Ground-state bootstrap of two planar rotors with dipole-like coupling

The angles φⱼ have period 2π, and nⱼ = −i ∂/∂φⱼ has no cut-off. H = n₁² + n₂² + V, with
  V = −1.5 cos(φ₁ + φ₂) − 0.5 cos(φ₁ − φ₂).
Bound the ground energy E₀ on both sides.

Bounds are rounded outwards (lower ones down, upper ones up). Gaps and growth factors come from the printed numbers, and keep two significant digits.

The ground state is invariant under (φ₁, φ₂) → (−φ₁, −φ₂), (φ₁, φ₂) → (φ₁ + π, φ₂ + π) and (φ₁, φ₂) → (φ₂, φ₁). For an angle θ, write i[H, θ] = 2κm with [θ, m] = i, and V′ = i[m, V]. The stationarity of m sin tθ is the recursion 2κt⟨m cos tθ m⟩ = ⟨V′ sin tθ⟩ − ½κt³⟨cos tθ⟩. For instance, at t = 1:
  θ = φ₁ + φ₂: κ = 2, m = 0.5n₁ + 0.5n₂, V′ = 1.5 sin(φ₁ + φ₂)
    ⟨m cos θ m⟩ = (3 − 4⟨cos(φ₁ + φ₂)⟩ − 3⟨cos(2φ₁ + 2φ₂)⟩)/16
  θ = φ₁ − φ₂: κ = 2, m = 0.5n₁ − 0.5n₂, V′ = 0.5 sin(φ₁ − φ₂)
    ⟨m cos θ m⟩ = (1 − 4⟨cos(φ₁ − φ₂)⟩ − ⟨cos(2φ₁ − 2φ₂)⟩)/16

For a real periodic F, H is the local energy ε = (H exp F)/exp F plus a positive form in the operators ∂ⱼ − ∂ⱼF. Take
  F = 0.5 cos(φ₁ + φ₂) + 0.2 cos(φ₁ − φ₂)
  ∂₁F = −0.5 sin(φ₁ + φ₂) − 0.2 sin(φ₁ − φ₂)
  ∂₂F = −0.5 sin(φ₁ + φ₂) + 0.2 sin(φ₁ − φ₂)
  ε = −0.29 − 0.5 cos(φ₁ + φ₂) − 0.1 cos(φ₁ − φ₂) + 0.25 cos(2φ₁ + 2φ₂) + 0.04 cos(2φ₁ − 2φ₂)
A sum of squares proves ε ≥ −0.74, so E₀ ≥ −0.74. With more harmonics,
  F = 0.6 cos(φ₁ + φ₂) + 0.24 cos(φ₁ − φ₂) − 0.03 cos(2φ₁ + 2φ₂) − 0.01 cos(2φ₁ − 2φ₂)
  ε = −0.4216 − 0.228 cos(φ₁ + φ₂) − 0.0104 cos(φ₁ − φ₂) + 0.12 cos(2φ₁ + 2φ₂) − 0.0224 cos(2φ₁ − 2φ₂) − 0.072 cos(3φ₁ + 3φ₂) − 0.0096 cos(3φ₁ − 3φ₂) + 0.0036 cos(4φ₁ + 4φ₂) + 0.0004 cos(4φ₁ − 4φ₂)
Now ε ≥ −0.65, so E₀ ≥ −0.65.

At level L, an operator O combines products of up to L of V's exponentials, and of up to L − 1 with one nⱼ. Every state has ⟨O†O⟩ ≥ 0, and the ground state is stationary and has ⟨O†[H, O]⟩ ≥ 0 too. The least and greatest ⟨H⟩ that they allow bound E₀, by exactly checked semidefinite duals. The gap is from the lower bound to the best trial energy, relative to the energy gained from V, −E₀ ≈ 0.529.

L | operators | lower, from ⟨O†O⟩ alone | lower | upper | gap | seconds
1 | 7 | −0.725 | −0.618 | none | 0.17 | 0.07
2 | 23 | −0.544 | −0.52951 | 0.048 | 4.1×10⁻⁴ | 0.2
3 | 51 | −0.5307 | −0.529292039 | −0.092 | 3.8×10⁻⁸ | 0.5

Trial states give E₀ ≤ −0.299 (a product state) and E₀ ≤ −0.529292019 (all |nⱼ| ≤ 15). The bootstrap's upper bound can't pass about −0.38, the ground energy with n shifted by (0, 0.5), whose commutators are the same. With constraints left out at level 2:

restriction | lower | distance from the best trial energy grows by
no exponential multiplies an nⱼ | −0.546 | ×77
only multiples of one term's angle | −0.52951 | ×1.0
⟨O†[H, O]⟩ ≥ 0 only at level 1, stationarity kept | −0.543 | ×63
no product of two exponentials | −0.551 | ×100
no new operator uses φ₁ − φ₂ | −0.5341 | ×22

The constraints bound other means too. The last two columns are uncertified.

mean of | certified at level 2, with ⟨H⟩ ≤ the trial energy | an optimum of ⟨O†O⟩ ≥ 0 at level 1 | product state
cos(φ₁ − φ₂) | [0.2335, 0.2409] | 0.37 | 0.46
cos(φ₁ + φ₂) | [0.534, 0.546] | 0.60 | 0.46
n₁² | [0.1956, 0.2037] | 0.18 | 0.31
n₁n₂ | [0.1378, 0.1458] | 0.10 | 0 within 10⁻⁴

Second-order perturbation theory gives −0.6250, which is provably too low. The harmonic approximation min V + ½Σω, with min V ≈ −2 and ω ≈ 1.414, 2.449, gives −0.0685, which is provably too high.